Binary alloy on the triangular lattice, with V₁, V₂, V₃ and W

The infinite triangular lattice consists of the integer points (x, y), with metric R² = x² + xy + y². Each site has an occupation n = 0 or 1, and H = Σ V nᵢnⱼ + Σ W nᵢnⱼnₖ, counting each pair once, with couplings labelled by symmetry class. A solute atom has n = 1, and a host atom n = 0. W acts on every image of the triangle (0,0), (1,0), (1,1) (6 per site).

class | R² | example | pairs per site
1 | 1 | (0,0) to (1,0) | 3
2 | 3 | (0,0) to (1,1) | 3
3 | 4 | (0,0) to (2,0) | 3

Bound the least energy per site E₀ at each concentration θ from 0 to 1, for (V₁, V₂, V₃, W) = (8, −1, −1, 1), (10, 1, 2, −1), (6, −1, 1, 1) and (3, 1, 1, −1).

With spatial averages θ = ⟨n⟩, P = ⟨nᵢnⱼ⟩ and T = ⟨nᵢnⱼnₖ⟩, the energy per site is E = 3V₁P₁ + 3V₂P₂ + 3V₃P₃ + 6WT. An inequality that holds in every state of a small cluster can be averaged over all the cluster's symmetry images. That makes it a linear constraint on these moments in any configuration, periodic or not. Below, a, b, c, … are the values on a cluster's sites, in order, and brackets give the classes of their pairs. Coexisting domains of two structures attain the chord between their points (θ, E). Kanamori's method proves a chord to be E₀ by writing E minus the chord as a sum of nonnegative terms.

For (8, −1, −1, 1), E = 24P₁ − 3P₂ − 3P₃ + 6T. A search of periodic cells suggests these structures, with moments (θ, P₁, P₂, P₃, T):
I: the pure host; (0, 0, 0, 0, 0); E = 0
II: solute atoms only where x − y ≡ 0 mod 3 (3-site √3×√3 cell); (1/3, 0, 1/3, 0, 0); E = −1
III: solute atoms only where y ≡ 0 mod 2 (2-site cell); (1/2, 1/6, 1/6, 1/2, 0); E = 2
IV: host atoms only where x − y ≡ 0 mod 3 (3-site √3×√3 cell); (2/3, 1/3, 2/3, 1/3, 1/3); E = 7
V: host atoms only at (0,0), with periods (2,0), (0,2) (4-site 2×2 cell); (3/4, 1/2, 1/2, 3/4, 1/4); E = 39/4
VI: the pure solute; (1, 1, 1, 1, 1); E = 24

On the right triangle a (0,0), b (2,0), c (0,1) [ac in class 1; bc in 2; ab in 3], the integer N = a−b+c has ⟨N⟩ = θ and ⟨N²⟩ = 3θ + 2P₁ − 2P₂ − 2P₃, so N(N−1) ≥ 0 gives L₁ = θ + P₁ − P₂ − P₃ ≥ 0.
Chord I–II is exact, as E + 3θ = 3L₁ + 21P₁ + 6T ≥ 0.
On the equilateral triangle a (0,0), b (1,0), c (0,1) [all pairs in class 1], (a+b+c−1)(a+b+c−2) ≥ 0 gives L₂ = 1 − 3θ + 3P₁ ≥ 0.
Chord II–III is exact, as E − (18θ − 7) = 3L₁ + 7L₂ + 6T ≥ 0.
On (0,0), (1,0), (1,1) [ab, bc in 1; ac in 2; abc in T], L₃ = ⟨(1−a)(1−b)(1−c)⟩ = 1 − 3θ + 2P₁ + P₂ − T ≥ 0.
On the rhombus a (0,0), b (1,0), c (0,1), d (1,1) [bc in 1; ad in 2; abd, acd in T], L₄ = ⟨abcd + a(1−b)(1−c)(1−d) + (1−a)(1−b)(1−c)⟩ = 1 − 2θ + P₁ − P₂ + 2T ≥ 0.
Chord III–IV is exact, as E − (30θ − 13) = 3L₁ + L₂ + 6L₃ + 6L₄ ≥ 0.
On (0,0), (1,0) [in class 1], L₅ = ⟨(1−a)(1−b)⟩ = 1 − 2θ + P₁ ≥ 0.
Chord IV–V is exact, as E − (33θ − 15) = 3L₁ + 6L₃ + 6L₄ + 3L₅ ≥ 0.
On (0,0), (1,0), (1,1) [ab, bc in class 1; abc in T], L₆ = ⟨b(1−a)(1−c)⟩ = θ − 2P₁ + T ≥ 0.
Chord V–VI is exact, as E − (57θ − 33) = 3L₁ + 33L₅ + 6L₆ ≥ 0.

The formation energies E − 24θ are −9 (II), −10 (III), −9 (IV) and −33/4 (V). A linear program at fixed θ also bounds E₀, starting from the range that the one-site moment leaves each term alone (Fréchet's inequalities). The table gives its bound at the θ of II, III, IV and V as larger clusters are admitted, and the worst gap there, relative to the 13/4 by which III beats a random arrangement with the same θ, which has E = 21/4.

θ | 1/3 | 1/2 | 2/3 | 3/4 | gap
each term alone (Fréchet) | −2 | −3 | 4 | 9 | 154%
plus L on ≤ 3 sites | −1 | 2 | 5 | 39/4 | 62%
plus L on ≤ 4 sites | −1 | 2 | 7 | 39/4 | 0

For (10, 1, 2, −1), E = 30P₁ + 3P₂ + 6P₃ − 6T. The candidates are:
I: θ = 0, E = 0
VII: solute atoms only where 2x − y ≡ 0 mod 7 (7-site √7×√7 cell); (1/7, 0, 0, 0, 0); E = 0
VIII: solute atoms only where x − y ≡ 0 mod 5 (5-site cell); (1/5, 0, 1/15, 0, 0); E = 1/5
II: θ = 1/3, E = 1
IV: θ = 2/3, E = 12
VI: θ = 1, E = 33

On the sites of L₆, ⟨ab(1−c) + bc(1−a)⟩ = 2P₁ − 2T, so L₇ = P₁ − T ≥ 0.
Chord I–VII is exact, as E = 6L₇ + 24P₁ + 3P₂ + 6P₃ ≥ 0.
On the centred hexagon a (1,0), b (2,0), c (0,1), d (1,1), e (2,1), f (0,2), g (1,2) [ab, ac, ad, bd, be, cd, cf, de, df, dg, eg, fg in 1; ae, af, bc, bg, cg, ef in 2; ag, bf, ce in 3], N = a+b+c+d+e+f+g has ⟨N⟩ = 7θ and ⟨N²⟩ = 7θ + 24P₁ + 12P₂ + 6P₃, so (N−1)(N−2) ≥ 0 gives L₈ = 1 − 7θ + 12P₁ + 6P₂ + 3P₃ ≥ 0.
Chord VII–VIII is exact, as E − ((7/2)θ − 1/2) = 6L₇ + (1/2)L₈ + 18P₁ + (9/2)P₃ ≥ 0.
On a (0,0), b (1,0), c (2,0), d (0,1), e (1,1), f (0,2) [ab, ad, bc, bd, be, ce, de, df, ef in 1; ae, bf, cd in 2; ac, af, cf in 3], N = a+b+c+d+e+f has ⟨N⟩ = 6θ and ⟨N²⟩ = 6θ + 18P₁ + 6P₂ + 6P₃, so (N−1)(N−2) ≥ 0 gives L₉ = 1 − 6θ + 9P₁ + 3P₂ + 3P₃ ≥ 0.
Chord VIII–II is exact, as E − (6θ − 1) = 6L₇ + L₉ + 15P₁ + 3P₃ ≥ 0.
On (0,0), (2,0), (0,2) [all pairs in class 3], (a+b+c−1)(a+b+c−2) ≥ 0 gives L₁₀ = 1 − 3θ + 3P₃ ≥ 0.
On the rhombus a (0,0), b (1,0), c (0,1), d (1,1) [ab, ac, bc, bd, cd in 1; ad in 2; abd, acd in T], L₁₁ = ⟨abc + bcd(1−a) + (1−a)(1−b)(1−c)(1−d)⟩ = 1 − 4θ + 5P₁ + P₂ − 2T ≥ 0.
Chord II–IV is exact, as E − (33θ − 10) = 5L₂ + 2L₁₀ + 3L₁₁ ≥ 0.
On (0,0), (2,0) [in class 3], L₁₂ = ⟨(1−a)(1−b)⟩ = 1 − 2θ + P₃ ≥ 0.
Chord IV–VI is exact, as E − (63θ − 30) = 3L₃ + 21L₅ + 3L₇ + 6L₁₂ ≥ 0.
The formation energies E − 33θ are −33/7 (VII), −32/5 (VIII), −10 (II) and −10 (IV).

For (6, −1, 1, 1), E = 18P₁ − 3P₂ + 3P₃ + 6T. The candidates are:
I: θ = 0, E = 0
II: θ = 1/3, E = −1
IV: θ = 2/3, E = 7
IX: host atoms only where x − y ≡ 0 mod 5 (5-site cell); (4/5, 3/5, 2/3, 3/5, 7/15); E = 67/5
X: host atoms only where 2x − y ≡ 0 mod 7 (7-site √7×√7 cell); (6/7, 5/7, 5/7, 5/7, 4/7); E = 114/7
VI: θ = 1, E = 24

Chord I–II is exact, as E + 3θ = 3L₁ + 15P₁ + 6P₃ + 6T ≥ 0.
Chord II–IV is exact, as E − (24θ − 9) = 5L₂ + 3L₄ + L₁₀ ≥ 0.
On the sites of L₃, ⟨a(1−b)(1−c) + c(1−a)(1−b)⟩ = 2θ − 2P₁ − 2P₂ + 2T, so L₁₃ = θ − P₁ − P₂ + T ≥ 0.
On the sites of L₉, N = a+b+c+d+e+f has ⟨N⟩ = 6θ and ⟨N²⟩ = 6θ + 18P₁ + 6P₂ + 6P₃, so (N−4)(N−5) ≥ 0 gives L₁₄ = 10 − 24θ + 9P₁ + 3P₂ + 3P₃ ≥ 0.
Chord IV–IX is exact, as E − (48θ − 25) = 15L₅ + 6L₁₃ + L₁₄ ≥ 0.
On the sites of L₈, N = a+b+c+d+e+f+g has ⟨N⟩ = 7θ and ⟨N²⟩ = 7θ + 24P₁ + 12P₂ + 6P₃, so (N−5)(N−6) ≥ 0 gives L₁₅ = 15 − 35θ + 12P₁ + 6P₂ + 3P₃ ≥ 0.
Chord IX–X is exact, as E − ((101/2)θ − 27) = 18L₅ + (3/2)L₁₂ + 6L₁₃ + (1/2)L₁₅ ≥ 0.
Chord X–VI is exact, as E − (54θ − 30) = 27L₅ + 3L₆ + 3L₁₂ + 3L₁₃ ≥ 0.
The formation energies E − 24θ are −9 (II), −9 (IV), −29/5 (IX) and −30/7 (X).

For (3, 1, 1, −1), E = 9P₁ + 3P₂ + 3P₃ − 6T. The candidates are:
I: θ = 0, E = 0
VII: θ = 1/7, E = 0
VIII: θ = 1/5, E = 1/5
XI: solute atoms only where x − y ≡ 0, 1 mod 5 (5-site cell); (2/5, 2/15, 2/15, 1/15, 1/15); E = 7/5
IV: θ = 2/3, E = 4
VI: θ = 1, E = 9

Chord I–VII is exact, as E = 6L₇ + 3P₁ + 3P₂ + 3P₃ ≥ 0.
On the centred hexagon a (1,0), b (2,0), c (0,1), d (1,1), e (2,1), f (0,2), g (1,2), add these lines, whose means follow the arrows:
  −(a + b + c + d + e + f + g) → −7θ
  ab + ac + ad + bd + be + cd + cf + de + df + dg + eg + fg → 12P₁
  ae + af + bc + bg + cg + ef → 6P₂
  ag + bf + ce → 3P₃
  −(abc + abe + acf + ade + adf + bcd + bdg + beg + cdg + cfg + def + efg) → −12T
Over 2⁷ states the least sum is −1, so L₁₆ = 1 − 7θ + 12P₁ + 6P₂ + 3P₃ − 12T ≥ 0.
Chord VII–VIII is exact, as E − ((7/2)θ − 1/2) = (1/2)L₁₆ + 3P₁ + (3/2)P₃ ≥ 0.
On a (0,0), b (1,0), c (2,0), d (0,1), e (1,1), f (0,2), add:
  −(a + b + c + d + e + f) → −6θ
  ab + ad + bc + bd + be + ce + de + df + ef → 9P₁
  ae + bf + cd → 3P₂
  ac + af + cf → 3P₃
  −(abe + ade + bcd + bdf + bef + cde) → −6T
Over 2⁶ states the least sum is −1, so L₁₇ = 1 − 6θ + 9P₁ + 3P₂ + 3P₃ − 6T ≥ 0.
Chord VIII–XI is exact, as E − (6θ − 1) = L₁₇ ≥ 0.
On a (0,0), b (2,0), c (0,1), d (1,1) [ac, bd, cd in 1; ad, bc in 2; ab in 3; acd, bcd in T], L₁₈ = ⟨abc(1−d) + abd(1−c) + cd(1−a)(1−b) + (1−a)(1−b)(1−c)(1−d)⟩ = 1 − 4θ + 4P₁ + 2P₂ + P₃ − 4T ≥ 0.
On the sites of L₁₇, add:
  −2(a + b + c + d + e + f) → −12θ
  2(bd + be + de) + ab + ad + bc + ce + df + ef → 12P₁
  ae + bf + cd → 3P₂
  ac + af + cf → 3P₃
  −(abe + ade + bcd + bdf + bef + cde) → −6T
Over 2⁶ states the least sum is −3, so L₁₉ = 1 − 4θ + 4P₁ + P₂ + P₃ − 2T ≥ 0.
Chord XI–IV is exact, as E − ((39/4)θ − 5/2) = (1/4)L₁₀ + (3/4)L₁₈ + (3/2)L₁₉ ≥ 0.
Chord IV–VI is exact, as E − (15θ − 6) = 3L₅ + (3/2)L₁₂ + (3/2)L₁₈ ≥ 0.
The formation energies E − 9θ are −9/7 (VII), −8/5 (VIII), −11/5 (XI) and −2 (IV).

The searches whose results were kept took 0.9 s.